Ground-state phase diagram of the 4-state Potts model on the fcc lattice

The infinite fcc lattice consists of the integer points (x, y, z) with x + y + z even, with metric R² = x² + y² + z². Each site has one of 4 colours s, and H = Σ J δ(sᵢ, sⱼ), counting each pair once, with couplings labelled by symmetry class.

class | R² | example | pairs per site
1 | 2 | (0,0,0) to (1,1,0) | 6
3 | 6 | (0,0,0) to (2,1,1) | 12

Bound the ground-state energy per site, E₀, for all real J₁ and J₃.

With spatial averages P = ⟨δ(sᵢ, sⱼ)⟩, the energy per site is E = 6J₁P₁ + 12J₃P₃. An inequality that holds in every state of a small cluster can be averaged over all the cluster's symmetry images. That makes it a linear constraint on these moments in any configuration, periodic or not. Below, a, b, c, … are the values on a cluster's sites, in order, and brackets give the classes of their pairs.

On the triangle a (0,0,0), b (1,1,0), c (−1,0,1) [ab, ac in class 1; bc in 3], weights −1, 1, 1 give ⟨Σ N²⟩ = 3 − 4P₁ + 2P₃ ≥ 1, or L₁ = 1 − 2P₁ + P₃ ≥ 0. Here N is the total weight of the sites of one colour, and 4 integers with a given sum have the least Σ N² when as equal as possible.
On the triangle a (2,0,0), b (1,1,0), c (0,−1,1) [ab in 1; ac, bc in 3], weights 1, 1, −1 give ⟨Σ N²⟩ = 3 + 2P₁ − 4P₃ ≥ 1, or L₂ = 1 + P₁ − 2P₃ ≥ 0.
On the centred triangle a (0,1,−1), b (−1,−1,0), c (0,0,0), d (1,0,1) [ac, bc, cd in 1; ab, ad, bd in 3], weights 1, 1, −1, 1 give ⟨Σ N²⟩ = 4 − 6P₁ + 6P₃ ≥ 1+1, or L₃ = 1 − 3P₁ + 3P₃ ≥ 0.
On the tetrahedron a (0,−1,−1), b (2,0,0), c (1,1,0), d (1,0,1) [bc, bd, cd in 1; ab, ac, ad in 3], weights −1, 1, 1, 1 give ⟨Σ N²⟩ = 4 + 6P₁ − 6P₃ ≥ 1+1, or L₄ = 1 + 3P₁ − 3P₃ ≥ 0.

These, with the obvious P₁ ≥ 0 and P₃ ≥ 0, enclose a polygon with 6 vertices. As E is linear, its least value at a vertex bounds E₀ from below.

vertex | k with Lₖ = 0 | P₁ | P₃ | E
I | 1, 2 | 1 | 1 | 6J₁ + 12J₃
II | 3 | 1/3 | 0 | 2J₁
III | 1, 3 | 2/3 | 1/3 | 4J₁ + 4J₃
IV | 2, 4 | 1/3 | 2/3 | 2J₁ + 8J₃
V | 4 | 0 | 1/3 | 4J₃
VI | – | 0 | 0 | 0

Periodic structures realize these:
I: colour 1 everywhere.
II: colour 1 where z ≡ 0 mod 3; colour 2 for 2; otherwise colour 3 (3-site cell).
III: colour 1 where z ≡ 0, 1 mod 4; otherwise colour 2 (4-site cell).
IV: colour 1 where 2x + z ≡ 0, 1 mod 4; otherwise colour 2 (4-site cell).
V: colour 1 where 2x + z ≡ 0 mod 4; colour 2 for 1; colour 3 for 3; otherwise colour 4 (4-site cell).
VI: colour 1 at (0,0,0); colour 2 at (1,0,1); colour 3 at (0,1,1); otherwise colour 4, with periods (2,0,0), (0,2,0), (0,0,2) (4-site cell).

As all 6 are realized, the bound is always exact. A realized vertex is a ground state wherever no adjacent vertex (in brackets) is lower:
I: J₁ + 4J₃ ≤ 0 (III), J₁ + J₃ ≤ 0 (IV).
II: J₁ + 2J₃ ≥ 0 (III), J₁ ≤ 0 (VI).
III: J₁ + 4J₃ ≥ 0 (I), J₁ + 2J₃ ≤ 0 (II).
IV: J₁ + J₃ ≥ 0 (I), J₁ + 2J₃ ≤ 0 (V).
V: J₁ + 2J₃ ≥ 0 (IV), J₃ ≤ 0 (VI).
VI: J₁ ≥ 0 (II), J₃ ≥ 0 (V).

The last table starts from the box in which each moment has its own range, and admits the Lₖ by cluster size. It counts the region's vertices and those that a structure realizes. The searches whose results were kept took 0.02 s, with candidate clusters and inequalities already listed.

inequalities | vertices | realized | relative area
none | 4 | 2 | 2.25
up to 3 sites | 4 | 2 | 1.13
up to 4 sites | 6 | 6 | 1.00